Ground-state bootstrap of a circuit of five Josephson junctions on three islands

Superconducting islands 1, 2 and 3 and the ground, 0, are joined by the junctions 1–0 (two pairs at a time), 1–2 (two pairs at a time), 1–3 (flux phase π), 2–3 (area 0.5, flux phase π) and 3–0 (area 0.5). A junction of the default area, 1, has capacitance C and Josephson energy 1, in units of e²/2C. A further capacitance C joins 2–0. H = 4nᵀc⁻¹n + V, where c is the capacitance matrix in units of C, nⱼ = −i ∂/∂φⱼ counts Cooper pairs, with no cut-off, and
  V = −0.5 cos φ₃ − cos 2φ₁ + cos(φ₁ − φ₃) + 0.5 cos(φ₂ − φ₃) − cos(2φ₁ − 2φ₂).
Bound the ground energy E₀ on both sides.

Bounds are rounded outwards (lower ones down, upper ones up). Gaps and growth factors come from the printed numbers.

Here c = [3, −1, −1; −1, 2.5, −0.5; −1, −0.5, 2], so the charging energy is (76n₁² + 80n₁n₂ + 96n₁n₃ + 80n₂² + 80n₂n₃ + 104n₃²)/35. The ground state is invariant under (φ₁, φ₂, φ₃) → (−φ₁, −φ₂, −φ₃). For an angle θ, write i[H, θ] = 2κm with [θ, m] = i, and V′ = i[m, V]. The stationarity of m sin tθ is the recursion 2κt⟨m cos tθ m⟩ = ⟨V′ sin tθ⟩ − ½κt³⟨cos tθ⟩. For instance, at t = 1:
  θ = 2φ₁: κ = 304/35, m = (19n₁ + 10n₂ + 12n₃)/38, V′ = (6 sin φ₃ + 38 sin 2φ₁ − 7 sin(φ₁ − φ₃) + sin(φ₂ − φ₃) + 18 sin(2φ₁ − 2φ₂))/38
    ⟨m cos θ m⟩ = (1330 − 11552⟨cos 2φ₁⟩ − 245⟨cos(φ₁ + φ₃)⟩ + 630⟨cos 2φ₂⟩ − 210⟨cos(2φ₁ + φ₃)⟩ + 210⟨cos(2φ₁ − φ₃)⟩ − 1330⟨cos 4φ₁⟩ + 245⟨cos(3φ₁ − φ₃)⟩ − 35⟨cos(2φ₁ + φ₂ − φ₃)⟩ + 35⟨cos(2φ₁ − φ₂ + φ₃)⟩ − 630⟨cos(4φ₁ − 2φ₂)⟩)/46208
  θ = 2φ₁ − 2φ₂: κ = 304/35, m = (9n₁ − 10n₂ + 2n₃)/38, V′ = (sin φ₃ + 18 sin 2φ₁ − 7 sin(φ₁ − φ₃) + 6 sin(φ₂ − φ₃) + 38 sin(2φ₁ − 2φ₂))/38
    ⟨m cos θ m⟩ = (1330 + 630⟨cos 2φ₂⟩ − 210⟨cos(2φ₁ − φ₂ − φ₃)⟩ − 11552⟨cos(2φ₁ − 2φ₂)⟩ − 245⟨cos(φ₁ − 2φ₂ + φ₃)⟩ − 35⟨cos(2φ₁ − 2φ₂ + φ₃)⟩ + 35⟨cos(2φ₁ − 2φ₂ − φ₃)⟩ − 630⟨cos(4φ₁ − 2φ₂)⟩ + 245⟨cos(3φ₁ − 2φ₂ − φ₃)⟩ + 210⟨cos(2φ₁ − 3φ₂ + φ₃)⟩ − 1330⟨cos(4φ₁ − 4φ₂)⟩)/46208

For a real periodic F, H is the local energy ε = (H exp F)/exp F plus a positive form in the operators ∂ⱼ − ∂ⱼF. Take
  F = 0.14 cos φ₃ + 0.1 cos 2φ₁ − 0.3 cos(φ₁ − φ₃) − 0.14 cos(φ₂ − φ₃) + 0.1 cos(2φ₁ − 2φ₂)
  ∂₁F = −0.2 sin 2φ₁ + 0.3 sin(φ₁ − φ₃) − 0.2 sin(2φ₁ − 2φ₂)
  ∂₂F = 0.14 sin(φ₂ − φ₃) + 0.2 sin(2φ₁ − 2φ₂)
  ∂₃F = −0.14 sin φ₃ − 0.3 sin(φ₁ − φ₃) − 0.14 sin(φ₂ − φ₃)
  ε = (−11073 + 2940 cos φ₁ + 1568 cos φ₂ − 3675 cos φ₃ − 5750 cos 2φ₁ + 2100 cos(φ₁ + φ₃) + 12250 cos(φ₁ − φ₃) − 2940 cos(φ₁ − φ₂) − 1800 cos 2φ₂ + 3675 cos(φ₂ − φ₃) + 1274 cos 2φ₃ + 1680 cos(2φ₁ + φ₃) − 1680 cos(2φ₁ − φ₃) − 2940 cos(φ₁ − 2φ₃) − 1568 cos(φ₂ − 2φ₃) + 1900 cos 4φ₁ − 2100 cos(3φ₁ − φ₃) + 280 cos(2φ₁ + φ₂ − φ₃) + 4725 cos(2φ₁ − 2φ₃) − 280 cos(2φ₁ − φ₂ + φ₃) + 1680 cos(2φ₁ − φ₂ − φ₃) − 5750 cos(2φ₁ − 2φ₂) + 2940 cos(φ₁ + φ₂ − 2φ₃) + 2100 cos(φ₁ − 2φ₂ + φ₃) + 1274 cos(2φ₂ − 2φ₃) + 280 cos(2φ₁ − 2φ₂ + φ₃) − 280 cos(2φ₁ − 2φ₂ − φ₃) + 1800 cos(4φ₁ − 2φ₂) − 2100 cos(3φ₁ − 2φ₂ − φ₃) − 1680 cos(2φ₁ − 3φ₂ + φ₃) + 1900 cos(4φ₁ − 4φ₂))/43750
A sum of squares proves ε ≥ −1.08, so E₀ ≥ −1.08.

At level L, an operator O combines products of up to L of V's exponentials, and of up to L − 1 with one nⱼ. Every state has ⟨O†O⟩ ≥ 0, and the ground state is stationary and has ⟨O†[H, O]⟩ ≥ 0 too. The least and greatest ⟨H⟩ that they allow bound E₀, by exactly checked semidefinite duals. The gap is from the lower bound to the best trial energy, relative to the energy gained from V, −E₀ ≈ 0.407.

L | operators | lower, from ⟨O†O⟩ alone | lower | upper | gap | seconds
1 | 14 | −0.972 | −0.597 | none | 0.47 | 0.1
2 | 94 | −0.419 | −0.4091 | 3.839 | 0.0047 | 72

Trial states give E₀ ≤ −0.112 (a product state) and E₀ ≤ −0.4072 (all |nⱼ| ≤ 9). With constraints left out at level 2:

restriction | lower | distance from the best trial energy grows by
no exponential multiplies an nⱼ | −0.422 | ×7.8
only multiples of one term's angle | −0.433 | ×14
no new operator uses φ₃ | −0.428 | ×11

The constraints bound other means too. The last two columns are uncertified.

mean of | certified at level 2, with ⟨H⟩ ≤ the trial energy | an optimum of ⟨O†O⟩ ≥ 0 at level 1 | product state
cos 2φ₁ | [0.115, 0.129] | 0.29 | 0.12
cos(2φ₁ − 2φ₂) | [0.115, 0.129] | 0.29 | 0.0017